Completing the square for a sum of exponentials

(a) A particle in three dimensions has H = −∇² + V with V = −8e^(−r) − 4e^(−2r) (ħ²/2m = 1). E₀ is its lowest energy. Bound E₀ from below by factorizing H, and from above by a trial state.
(b) As in (a), with V = −20e^(−r) − 4e^(−2r).

Bounds are rounded outwards (lower ones down, upper ones up). Gaps, and the percentages by which bounds miss, come from the rounded numbers as printed.

(a) The ground state has no node, so work among s states. On u = rψ, with u(0) = 0, H acts as −u″ + Vu. Put z = 1 − e^(−r) ∈ (0, 1), so that z′ = 1 − z and V = −12 + 16z − 4z².

For real W(r), integrating ‖u′ + Wu‖² by parts gives H = A†A + U, with A = d/dr + W and U = V + W′ − W² (it is enough to treat u that vanish near r = 0). As A†A ≥ 0, E₀ ≥ inf U, and a number lies under U if the difference can be written with no negative term.

With W = a/z, U = −(a² + a)/z² + a/z − 12 + 16z − 4z², and inf U is largest near a = −0.352. For W = −1/(2z),
  W′ = 1/(2z²) − 1/(2z) and W² = 1/(4z²)
  U = 1/(4z²) − 1/(2z) − 12 + 16z − 4z²
  z²(U + 20/3) = 1/4 − z/2 − 16z²/3 + 16z³ − 4z⁴ = z(z − 1/3)²(40/3 − 4z) + 4(z − 1/4)² + z/54 ≥ 0
so E₀ ≥ −20/3 > −6.6667.

With W = a/z + bz, U = −(a² + a)/z² + a/z − 2ab + b − 12 + (16 − b)z − (b² + 4)z², and inf U is largest near a = −0.659 and b = 2.38. For W = 7z/3 − 2/(3z),
  W′ = 2/(3z²) − 2/(3z) + 7/3 − 7z/3 and W² = 4/(9z²) − 28/9 + 49z²/9
  U = 2/(9z²) − 2/(3z) − 59/9 + 41z/3 − 85z²/9
  z²(U + 37/12) = 2/9 − 2z/3 − 125z²/36 + 41z³/3 − 85z⁴/9 = (z − 3/10)²[(1 − z)(13/9 + 85z/9) + 1/75] + (18/25)(z − 16/45)² ≥ 0
so E₀ ≥ −37/12 > −3.0834.

With W = a/z + b + kz + sz², U = −(a² + a)/z² + (a − 2ab)/z − 2ak − b² + k − 12 + (−2as − 2bk − k + 2s + 16)z − (2bs + k² + 2s + 4)z² − 2ksz³ − s²z⁴, and inf U is largest near a = −1.00, b = 0.594, k = 2.82 and s = −0.982. For W = −1/z + 3/5 + 14z/5 − 24z²/25,
  W′ = 1/z² − 1/z + 14/5 − 118z/25 + 48z²/25 and W² = 1/z² − 6/(5z) − 131/25 + 132z/25 + 836z²/125 − 672z³/125 + 576z⁴/625
  U = 1/(5z) − 99/25 + 6z − 1096z²/125 + 672z³/125 − 576z⁴/625
  z(U + 43/20) = 1/5 − 181z/100 + 6z² − 1096z³/125 + 672z⁴/125 − 576z⁵/625 = (z − 3/4)²[(z − 1/3)²(1032/625 − 576z/625) + (216/125)(z − 11/36)²] + (1/50)(z − 11/20)² ≥ 0
so E₀ ≥ −43/20 = −2.15.

Upper bound. The mean energy of any trial state is at least E₀. The state u = z e^(−ar) has ⟨zⁿ⁺¹⟩/⟨zⁿ⟩ = (n + 3)/(2a + n + 3), and kinetic energy a(a + 1). So ⟨H⟩ = a(a + 1) − 12 + 48/(2a + 3) − 24/((a + 2)(2a + 3)), which has a minimum near a = 0.914, and a = 1 gives E₀ ≤ 2 − 12 + 48/5 − 8/5 = −2.

A more flexible state does better. Take u = (1 + 7z/3)φ with φ = z e^(−4r/3), so that u′/φ = 1/z + 7/3 − 70z/9. Averaging over the normalized φ², ⟨zⁿ⁺¹⟩/⟨zⁿ⟩ = 3(n + 3)/(3n + 17), so ⟨1/z²⟩ = 77/9, ⟨1/z⟩ = 7/3, ⟨z⟩ = 9/17, ⟨z²⟩ = 27/85, ⟨z³⟩ = 81/391 and ⟨z⁴⟩ = 729/5083. Then
  norm = ⟨1 + 14z/3 + 49z²/9⟩ = 1 + 42/17 + 147/85 = 26/5
  kinetic = ⟨1/z² + 14/(3z) − 91/9 − 980z/27 + 4900z²/81⟩ = 77/9 + 98/9 − 91/9 − 980/51 + 980/51 = 28/3
  potential = ⟨−12 − 40z + 16z²/3 + 616z³/9 − 196z⁴/9⟩ = −12 − 360/17 + 144/85 + 5544/391 − 15876/5083 = −519144/25415
and E₀ ≤ (28/3 − 519144/25415)/(26/5) < −2.1333.

So −2.1500 ≤ E₀ ≤ −2.1333, a gap of 0.78% of the binding energy. Numerically (uncertified) E₀ ≈ −2.13546. On the same scale the lower bounds −6.6667, −3.0834 and −2.1500 miss it by 212%, 44% and 0.68%, and the upper bounds −2.0000 and −2.1333 by 6.3% and 0.10%. In the numerical state, and for the last W, ⟨A†A⟩ makes up 1% of E₀ + 43/20 and ⟨U + 43/20⟩ the other 99%.

(b) Put z = 1 − e^(−r) ∈ (0, 1), so that z′ = 1 − z and V = −24 + 28z − 4z².

With W = a/z, U = −(a² + a)/z² + a/z − 24 + 28z − 4z², and inf U is largest near a = −0.378. For W = −1/(2z),
  W′ = 1/(2z²) − 1/(2z) and W² = 1/(4z²)
  U = 1/(4z²) − 1/(2z) − 24 + 28z − 4z²
  z²(U + 31/2) = 1/4 − z/2 − 17z²/2 + 28z³ − 4z⁴ = (z − 1/4)²[z(26 − 4z) + 15/4] + (z − 1/8)² ≥ 0
so E₀ ≥ −31/2 = −15.5.

With W = a/z + bz, U = −(a² + a)/z² + a/z − 2ab + b − 24 + (28 − b)z − (b² + 4)z², and inf U is largest near a = −0.677 and b = 3.75. For W = 11z/3 − 2/(3z),
  W′ = 2/(3z²) − 2/(3z) + 11/3 − 11z/3 and W² = 4/(9z²) − 44/9 + 121z²/9
  U = 2/(9z²) − 2/(3z) − 139/9 + 73z/3 − 157z²/9
  z²(U + 77/8) = 2/9 − 2z/3 − 419z²/72 + 73z³/3 − 157z⁴/9 = (z − 1/4)²[(1 − z)(11/6 + 157z/9) + 79/144] + (25/36)(z − 13/40)² ≥ 0
so E₀ ≥ −77/8 = −9.625.

With W = a/z + bz + kz², U = −(a² + a)/z² + a/z − 2ab + b − 24 + (−2ak − b + 2k + 28)z − (b² + 2k + 4)z² − 2bkz³ − k²z⁴, and inf U is largest near a = −0.898, b = 6.19 and k = −2.92. For W = −9/(10z) + 25z/4 − 3z²,
  W′ = 9/(10z²) − 9/(10z) + 25/4 − 49z/4 + 6z² and W² = 81/(100z²) − 45/4 + 27z/5 + 625z²/16 − 75z³/2 + 9z⁴
  U = 9/(100z²) − 9/(10z) − 13/2 + 207z/20 − 593z²/16 + 75z³/2 − 9z⁴
  z²(U + 199/25) = 9/100 − 9z/10 + 73z²/50 + 207z³/20 − 593z⁴/16 + 75z⁵/2 − 9z⁶ = (z − 7/12)²[(z − 1/6)²[z(24 − 9z) + 7/4] + 4(z − 147/640)² + 167/36864] + 19/172800 + 881z/172800 ≥ 0
so E₀ ≥ −199/25 = −7.96.

Upper bound. The state u = z e^(−ar) has ⟨zⁿ⁺¹⟩/⟨zⁿ⟩ = (n + 3)/(2a + n + 3), and kinetic energy a(a + 1). So ⟨H⟩ = a(a + 1) − 24 + 84/(2a + 3) − 24/((a + 2)(2a + 3)), which has a minimum near a = 1.49, and a = 3/2 gives E₀ ≤ 15/4 − 24 + 14 − 8/7 = −207/28 < −7.392.

A more flexible state does better. Take u = (1 + 4z)φ with φ = z e^(−9r/4), so that u′/φ = 1/z + 19/4 − 17z. Averaging over the normalized φ², ⟨zⁿ⁺¹⟩/⟨zⁿ⟩ = 2(n + 3)/(2n + 15), so ⟨1/z²⟩ = 143/8, ⟨1/z⟩ = 13/4, ⟨z⟩ = 2/5, ⟨z²⟩ = 16/85, ⟨z³⟩ = 32/323 and ⟨z⁴⟩ = 128/2261. Then
  norm = ⟨1 + 8z + 16z²⟩ = 1 + 16/5 + 256/85 = 613/85
  kinetic = ⟨1/z² + 19/(2z) − 183/16 − 323z/2 + 289z²⟩ = 143/8 + 247/8 − 183/16 − 323/5 + 272/5 = 2169/80
  potential = ⟨−24 − 164z − 164z² + 416z³ − 64z⁴⟩ = −24 − 328/5 − 2624/85 + 13312/323 − 8192/2261 = −187392/2261
and E₀ ≤ (2169/80 − 187392/2261)/(613/85) < −7.732.

So −7.960 ≤ E₀ ≤ −7.732, a gap of 2.9% of the binding energy. Numerically (uncertified) E₀ ≈ −7.7482. On the same scale the lower bounds −15.500, −9.625 and −7.960 miss it by 100%, 24% and 2.7%, and the upper bounds −7.392 and −7.732 by 4.6% and 0.21%. In the numerical state, and for the last W, ⟨A†A⟩ makes up 7% of E₀ + 199/25 and ⟨U + 199/25⟩ the other 93%.